The order of the levels of a Coulomb-plus-two-thirds-power potential for bottomonium

In the continuum in three dimensions, H = −0.2∇² + V(r), in GeV and GeV⁻¹, for two quarks of mass 5, with V(r) = −0.4/r + 0.4r^(2/3). A level's label starts with its number of radial nodes plus one. In what order do the lowest levels come, and how short a proof does each step have?

Bounds are rounded outwards (lower ones down, upper ones up), and each staircase's heights away from the curve that it bounds, sometimes with an extra margin. Gaps between levels come from the printed numbers.

At a fixed energy ε, w = √r times the radial function obeys w″ = Qw in the variable ln r, with Q = (ℓ + ½)² + 5r²(V − ε). By Sturm's theorem its zeros count the sector's levels below ε, and raising Q can only remove zeros. So a staircase above Q can prove that one level is below ε, and a staircase below Q that the next is above. The table lists consecutive levels from a validated integration, with the running number of states, not counting spin. It then gives the uncertified kinetic energy, the gap to the next level, between the middles of their intervals and relative to the lower one's kinetic energy, a separating ε, and the fewest steps found for the two staircases, with at most 60 each and round radii.

level | E between | states | ⟨T⟩ | gap | ε | steps
1s | 0.2277 and 0.2278 | 1 | 0.414 | 107% | 0.5 | 5 + 3
1p | 0.6715 and 0.6716 | 4 | 0.325 | 33% | 0.73 | 11 + 22
2s | 0.7791 and 0.7792 | 5 | 0.367 | 37% | 0.87 | 14 + 6
1d | 0.9147 and 0.9148 | 10 | 0.335 | 30% | 0.97 | 9 + 17
2p | 1.0152 and 1.0153 | 13 | 0.365 | 23% | 1.07 | 17 + 8
1f | 1.09970 and 1.09971 | 20 | 0.358 | 0.86% | – | none found
3s | 1.10278 and 1.10279 | 21 | 0.399 | 22% | 1.16 | 27 + 21
2d | 1.1896 and 1.1897 | 26 | 0.382 | 17% | 1.22 | 26 + 6
1g | 1.2549 and 1.2550 | 35 | 0.382 | – | – | –

Two of these pairs of staircases are written out below. On a step of height ±k², let a be k times its length in ln r. Then y = w′/w becomes k(y + k tanh a)/(k + y tanh a) for +k², and k(y − k tan a)/(k + y tan a) for −k². A finite first step starts w at y = k, and the last step adds a zero if it's entered with y < −k. A wall is an infinitely high step, which starts w at zero or ends the count. Each row gives the radius where a step ends, its height (proved in interval arithmetic), a, the new y and the zeros so far. The proof itself uses unrounded a and y.

For 1d < 0.97, Q = 6.25 − 2r − 4.85r² + 2r^(8/3), and a staircase above Q must give at least one zero:
r | height | a | y | zeros
0.98 | 6.26 | – | 2.502 | 0
1.4 | 1.53 | 0.4412 | 1.640 | 0
1.75 | −1.15 | 0.2393 | 1.004 | 0
2.1 | −3.2 | 0.3261 | 0.3350 | 0
3.3 | −4.87 | 0.9974 | −2.496 | 0
3.8 | −1.05 | 0.1446 | −4.098 | 0
4.4 | 7.53 | 0.4023 | −7.099 | 0
5.5 | 37.05 | 1.358 | 81.78 | 1
∞ | wall | – | – | 1

For 2p > 0.97, Q = 2.25 − 2r − 4.85r² + 2r^(8/3), and a staircase below Q must give at most one zero:
r | height | a | y | zeros
0.32 | 1.2 | – | 1.095 | 0
0.49 | 0.4 | 0.2695 | 0.8668 | 0
0.62 | −0.3 | 0.1289 | 0.6604 | 0
0.74 | −1 | 0.1769 | 0.4307 | 0
0.85 | −1.7 | 0.1807 | 0.1816 | 0
0.95 | −2.3 | 0.1687 | −0.07518 | 0
1.05 | −3 | 0.1733 | −0.3814 | 0
1.2 | −3.9 | 0.2637 | −0.9649 | 0
1.4 | −5.2 | 0.3515 | −2.132 | 0
1.65 | −6.7 | 0.4253 | −5.271 | 0
3.3 | −10.3 | 2.225 | −0.3442 | 1
3.7 | −8.9 | 0.3413 | −1.464 | 1
4.1 | −6.1 | 0.2535 | −2.486 | 1
4.5 | −1.4 | 0.1101 | −3.408 | 1
5 | 5.4 | 0.2448 | −4.399 | 1
5.9 | 17.1 | 0.6844 | −5.281 | 1
∞ | 48.9 | – | k ≈ 6.993 | 1

For 2p < 1.07, Q = 2.25 − 2r − 5.35r² + 2r^(8/3), and a staircase above Q must give at least two zeros:
r | height | a | y | zeros
0.4 | 2.3 | – | 1.517 | 0
0.59 | 0.8 | 0.3476 | 1.159 | 0
0.79 | −0.3 | 0.1599 | 0.7981 | 0
0.96 | −1.6 | 0.2465 | 0.4141 | 0
1.1 | −2.8 | 0.2278 | 0.02476 | 0
1.25 | −3.8 | 0.2492 | −0.4698 | 0
1.4 | −4.9 | 0.2509 | −1.097 | 0
1.6 | −6.1 | 0.3298 | −2.290 | 0
2.55 | −7.6 | 1.285 | 6.389 | 1
3.6 | −13.3 | 1.258 | −0.7600 | 1
3.9 | −11.5 | 0.2714 | −1.817 | 1
4.2 | −8.6 | 0.2173 | −2.855 | 1
4.6 | −3.1 | 0.1602 | −4.255 | 1
5 | 4.8 | 0.1827 | −5.945 | 1
5.6 | 21.1 | 0.5206 | −9.832 | 1
6.9 | 78.9 | 1.854 | 25.49 | 2
∞ | wall | – | – | 2

For 1f > 1.07, Q = 12.25 − 2r − 5.35r² + 2r^(8/3), and a staircase below Q must give no zeros:
r | height | a | y | zeros
1.4 | 3.86 | – | 1.965 | 0
1.8 | 0.9 | 0.2384 | 1.473 | 0
2.1 | −1.08 | 0.1602 | 1.062 | 0
2.45 | −2.95 | 0.2648 | 0.5106 | 0
3.9 | −4.51 | 0.9873 | −1.984 | 0
4.5 | −1.56 | 0.1787 | −3.098 | 0
5.3 | 5.3 | 0.3767 | −4.402 | 0
∞ | 22.14 | – | k ≈ 4.705 | 0